The low levels of LiH₃⁵⁺ as a fork

Nucleus 1 (charge 1) is at (0,0,0); nuclei 2,3 (charge 1) are at height z = 0.96, 0.6 from the z axis, at azimuths 0° and 180°; nucleus 4 (charge 3) is at (0,0,−1.2). They are held fixed. An electron in ℝ³, at distances r₁, …, r₄ from them, has H = −½Δ − 1/r₁ − 1/r₂ − 1/r₃ − 3/r₄ in atomic units. Which levels lie below −2.42, and in what order?

Bounds are rounded outwards (lower ones down, upper ones up). Gaps come from the printed bounds, as does the estimate's percentage error, which is rounded down.

The point group C₂v makes the sites within {2,3} equivalent. Its 4 symmetry sectors are named here by a function that belongs to each, about the centroid, (s) being the invariant one. The second level of (s) is called 2(s). One s orbital on each of the 4 sites spans 3×(s) and (x), and the 12 p orbitals span 4×(s), 4×(x), 3×(y) and (xy).

Charge 3 alone has shells at −9/2, −9/8 and −1/2, and the others add −1.73 at its site. First-order perturbation theory within each shell is uncertified, and its states needn't resemble the true ones. Matched to each sector's levels by rank, it puts 1(s) near −6.223, 2(s) near −3.248, 1(x) near −2.483, 1(y) near −2.466 and 3(s) near −2.151.

By Birman–Schwinger, the levels below −(2.2)²/2 are as many as the eigenvalues above 2.2 of Σ ZᵢPᵢₙ/n, where Zᵢ is site i's charge and Pᵢₙ projects on its shell n of Sturmians (hydrogen orbitals with exponent 2.2) in the inner product of −½Δ + 2.42. Past shell N, replacing 1/n by 0 can only lower that count, and by 1/(N+1) only raise it. The larger count is finite once 6/(N+1) < 2.2, from N = 2 on. Interval arithmetic gives these numbers of levels in each sector, and of states in all:
N | (s) | (x) | (y) | others | states | time
2 | 2–6 | 0–2 | 0–2 | 0 | 2–10 | 40 ms
3 | 2–4 | 0–2 | 0–1 | 0 | 2–7 | 40 ms
4 | 2–4 | 1 | 1 | 0 | 4–6 | 60 ms
6 | 3 | 1 | 1 | 0 | 5 | 90 ms
So exactly 5 states, not counting spin, lie below −2.42.

Moving the exponent from 2.2 until a count changes encloses each level E.
level | N=4 (0.2 s) | N=8 (0.5 s) | N=13 (6.5 s) | functions | last gap/(−E)
1(s) | [−6.77, −5.56] | [−6.37, −6.11] | [−6.297, −6.220] | 959 | 1%
2(s) | [−4.11, −3.79] | [−4.035, −3.990] | [−4.023, −4.008] | 959 | 0.4%
3(s) | [−2.79, −2.19] | [−2.638, −2.578] | [−2.621, −2.604] | 959 | 0.7%
1(x) | [−2.83, −2.63] | [−2.782, −2.766] | [−2.7786, −2.7757] | 861 | 0.1%
1(y) | [−2.73, −2.54] | [−2.683, −2.668] | [−2.6794, −2.6769] | 770 | 0.09%
Of 7 pairs of levels in different sectors, these columns order 4, 7 and 7. N = 13 proves 1(s) < 2(s) < 1(x) < 1(y) < 3(s).

The first excitation, to 2(s), costs between 2.19 and 2.29. Among the pairs of levels in different sectors that the first-order estimate orders, these bounds confirm 7 and reverse none. The estimate −3.248 for 2(s) is at least 18% too high.

With all lengths times 2, N = 13 gives 1(s) in [−5.47, −5.22], 2(s) in [−2.618, −2.602], 1(x) in [−1.995, −1.979], 1(y) in [−1.980, −1.962] and 3(s) in [−2.125, −2.098]. So on the way 1(x) crosses 3(s) and 1(y) crosses 3(s).